Casimir bounds for Cu₆Cr₄Ni₂ as a polyhedron of 4 triangles, 4 pentagons and 1 hexagon

Sites 1, 3, 6, 7, 9, 10 are Cu²⁺ (s = 1/2); sites 2, 8 are Ni²⁺ (s = 1); sites 4, 5, 11, 12 are Cr³⁺ (s = 3/2). H = Σ J Sᵢ·Sⱼ over 19 bonds (model values, cm⁻¹):
J = 60 on 1–2, 1–6, 2–3, 3–10, 6–7, 7–8, 8–9, 9–10
J = 10 on 1–5, 3–4, 4–5, 4–10, 5–6, 6–12, 7–12, 9–11, 10–11, 11–12
J = −8 on 2–8
Bound E₀, the lowest of its 147,456 energies, by splitting H into solvable pieces.

Bounds are rounded outwards (lower ones down, upper ones up). Gaps, the slack and its shares come from the printed numbers.

If H is a sum of pieces, E₀ is at least the sum of their lowest eigenvalues. S(A) sums the spins on the sites A, so S(A)² = Σ s(s+1) + 2Σ Sᵢ·Sⱼ. Two such spins of sizes a and b, coupled to c (written a ⊗ b → c), have S(A)·S(B) = [c(c+1) − a(a+1) − b(b+1)]/2. Images are under the 4 symmetries generated by (1 3)(4 5)(6 10)(7 9)(11 12) and (1 7)(2 8)(3 9)(4 11)(5 12).

Minimizing each bond, E₀ ≥ −4×60×(1/2)×(1 + 1) − 8×10×(1/2)×(3/2 + 1) − 4×60×(1/2)×(1/2 + 1) − 8×1×1 − 2×10×(3/2)×(3/2 + 1) = −603. That would need S₆·S(1,5,7,12) = −2×0.75 − 2×1.25 = −4, below its minimum −2.5.

A star is a site with some of its neighbours. A linear program shares the couplings among stars:
  5 S₆·S(1,5,7,12) ≥ −5×(1/2)×(4 + 1) = −12.5; likewise S₁₀·S(3,4,9,11)
  5 S₄·S(3,5,10) ≥ −5×(3/2)×(5/2 + 1) = −26.25; likewise S₅·S(1,4,6), S₁₁·S(9,10,12) and S₁₂·S(6,7,11)
  5 S₁·S(2,5) ≥ −5×(1/2)×(5/2 + 1) = −8.75; likewise S₃·S(2,4), S₇·S(8,12) and S₉·S(8,11)
  55 S₁·S(2,6) ≥ −55×(1/2)×(3/2 + 1) = −68.75; likewise S₃·S(2,10), S₇·S(6,8) and S₉·S(8,10)
  −8 S₂·S₈ ≥ −8×1×1 = −8
Pairs in several pieces get their full J: 55 + 5 = 60 on 1–2, 1–6; 2×5 = 10 on 1–5, 4–5, 4–10 (and pairs equivalent by symmetry). So E₀ ≥ −2×12.5 − 4×26.25 − 4×8.75 − 4×68.75 − 8 = −448. Triangles such as S(1,5,6)² gain nothing.

S(A)², S(B)² and S(A)·S(B) commute, so mixed pieces are solvable too, bonded or not:
  −0.4 S(1,5)·S(6,7,12) + 0.1 S(1,5)² + 0.2 S(6,7,12)² is least at 2 ⊗ 3/2 → 7/2: −0.4×3 + 0.1×6 + 0.2×3.75 = 0.15 [4 images]
  8 S₆·S(1,5,7,12) + 0.5 S(1,5,7,12)² is least at 1/2 ⊗ 4 → 7/2: 8×(−2.5) + 0.5×20 = −10 [2 images]
  8.4 S₁·S(2,5,6) + S(2,5,6)² is least at 1/2 ⊗ 2 → 3/2: 8.4×(−1.5) + 6 = −6.6 [4 images]
  −S(1,2)·S(4,5) + 4 S(1,2)² + 0.3 S(4,5)² is least at 1/2 ⊗ 0 → 1/2: 0 + 4×0.75 + 0.3×0 = 3 [4 images]
  43.6 S₁·S(2,6) − S(2,6)² is least at 1/2 ⊗ 3/2 → 1: 43.6×(−1.25) − 3.75 = −58.25 [4 images]
  S₁·S(4,5) + 2.2 S(4,5)² is least at 1/2 ⊗ 0 → 1/2: 0 + 2.2×0 = 0 [4 images]
  −0.2 S₁·S₇ ≥ −0.2×(1/2)×(1/2) = −0.05; likewise S₃·S₉
  −0.2 S₁·S₁₂ ≥ −0.2×(1/2)×(3/2) = −0.15; likewise S₃·S₁₁, S₄·S₉ and S₅·S₇
  −8 S₂·S₈ ≥ −8×1×1 = −8
  −0.2 S₄·S₁₁ ≥ −0.2×(3/2)×(3/2) = −0.45; likewise S₅·S₁₂
Pairs in several pieces get their full J: 43.6 + 8.4 + 8 = 60 on 1–2; 1 − 1 = 0 on 1–4; 8.4 + 2×1 + 0.4 + 0.2 − 1 = 10 on 1–5; 43.6 + 8.4 + 8 + 0.4 − 0.4 = 60 on 1–6; 1 − 0.2 − 2×0.4 = 0 on 1–7, 1–12, 4–11; 2 − 2×1 = 0 on 2–4; 2 − 2 = 0 on 2–6; 2×4.4 + 2×0.6 = 10 on 4–5; 8 + 2 + 0.4 − 0.4 = 10 on 4–10 (and pairs equivalent by symmetry). Subtract the squares' s(s+1) terms, 20×0.75 + 27.2×3.75 + 16×2 = 149. So E₀ ≥ 4×0.15 − 2×10 − 4×6.6 + 4×3 − 4×58.25 − 2×0.05 − 4×0.15 − 8 − 2×0.45 − 149 = −425.4.

Any state's mean energy bounds E₀ from above. A collinear state with 2, 4, 6, 8, 10, 11 down frustrates 1–5, 4–10, 7–12, 10–11 and gives −4×30 − 2×22.5 − 4×15 − 8 − 4×7.5 + 4×7.5 = −233. In a coupled state Sᵢ acts as gᵢS(A) (projection theorem), with g = 1 at first. Joining A to B adds the energy K times the product S(A)·S(B), where K = Σ J gᵢgⱼ over the bonds between them:
  Align S(2,10) to 3/2: g = 1/3 for s = 1/2 and 2/3 for s = 1.
  Align S(7,9) to 1: g = 1/2.
  S(2,10) with S₃, 3/2 ⊗ 1/2 → 1: product (2 − 3.75 − 0.75)/2 = −1.25, K = 60×(2/3) + 60×(1/3) = 60, energy −75; g scales by (3.75 − 1.25)/2 = 5/4 and −1/4.
  S₁₁ with S₁₂, 3/2 ⊗ 3/2 → 0: product (0 − 3.75 − 3.75)/2 = −3.75, K = 10, energy −37.5.
  S₄ with S₅, 3/2 ⊗ 3/2 → 0: product (0 − 3.75 − 3.75)/2 = −3.75, K = 10, energy −37.5.
  S(2,3,10) with S₆, 1 ⊗ 1/2 → 3/2: product (3.75 − 2 − 0.75)/2 = 0.5, K = 0, energy 0; g scales by (2 + 0.5)/3.75 = 2/3 and 1/3.
  S₁ with S(2,3,6,10), 1/2 ⊗ 3/2 → 1: product (2 − 0.75 − 3.75)/2 = −1.25, K = 60×(5/9) + 60×(1/3) = 160/3, energy −200/3; g scales by (0.75 − 1.25)/2 = −1/4 and 5/4.
  S(1,2,3,6,10) with S₈, 1 ⊗ 1 → 2: product (6 − 2 − 2)/2 = 1, K = −8×(25/36) = −50/9, energy −50/9; g scales by 1/2 and 1/2.
  S(1,2,3,6,8,10) with S(7,9), 2 ⊗ 1 → 1: product (2 − 6 − 2)/2 = −3, K = 60×(5/24)×(1/2) + 2×60×(1/2)×(1/2) + 60×(25/144)×(1/2) = 995/24, energy −124.375.
So E₀ ≤ −75 − 2×37.5 − 200/3 − 50/9 − 124.375 = −24955/72, with S = 1 carried by S(1,2,3,6…10).

method | certified E₀ | relative gap to −372.68
19 bonds | ≥ −603.00 | 62%
+ 62 stars | ≥ −448.00 | 20%
+ 4 triangles | ≥ −448.00 | 20%
31 pieces as above | ≥ −425.40 | 14%
best mixed pieces found on pairs, ≤ 6 connected sites, stars or bicliques (0.2 s) | ≥ −414.90 | 11%
SDP, ⟨O†O⟩ ≥ 0 for O linear in the spins (21 moments, <0.1 s) | ≥ −577.09 | 55%
SDP, O quadratic (512 moments, 0.4 s) | ≥ −379.23 | 1.8%
collinear | ≤ −233.00 | 37%
coupled | ≤ −346.59 | 7.0%
matrix-product state (80 multiplets kept, S = 1, 1 s) | ≤ −372.68 | 0

Uncertified ⟨Sᵢ·Sⱼ⟩, averaged over images, in the matrix-product state (coupled state in brackets): −0.85 (−0.76) on 1–2, −0.04 (0.00) on 1–5, −0.34 (−0.35) on 1–6, 0.58 (0.69) on 2–8, −3.67 (−3.75) on 4–5, −0.24 (0.00) on 4–10. The last split's slack, −372.68 + 425.4 = 52.72, divides among its pieces by how far their means in that state (from unrounded correlations) exceed their minima:
piece | mean | minimum | share with images
43.6 S₁·S(2,6) − S(2,6)² | −55.04 | −58.25 | 24%
8.4 S₁·S(2,5,6) + S(2,5,6)² | −3.46 | −6.6 | 24%
8 S₆·S(1,5,7,12) + 0.5 S(1,5,7,12)² | −4.1 | −10 | 22%
−S(1,2)·S(4,5) + 4 S(1,2)² + 0.3 S(4,5)² | 4.3 | 3 | 10%
−0.4 S(1,5)·S(6,7,12) + 0.1 S(1,5)² + 0.2 S(6,7,12)² | 1.2 | 0.15 | 8%
−8 S₂·S₈ | −4.6 | −8 | 6%
S₁·S(4,5) + 2.2 S(4,5)² | 0.36 | 0 | 3%
−0.2 S₄·S₁₁ | −0.09 | −0.45 | 1%
−0.2 S₁·S₁₂ | −0.01 | −0.15 | 1%
−0.2 S₁·S₇ | −0.03 | −0.05 | <0.5%
Rounding makes the shares total 99%.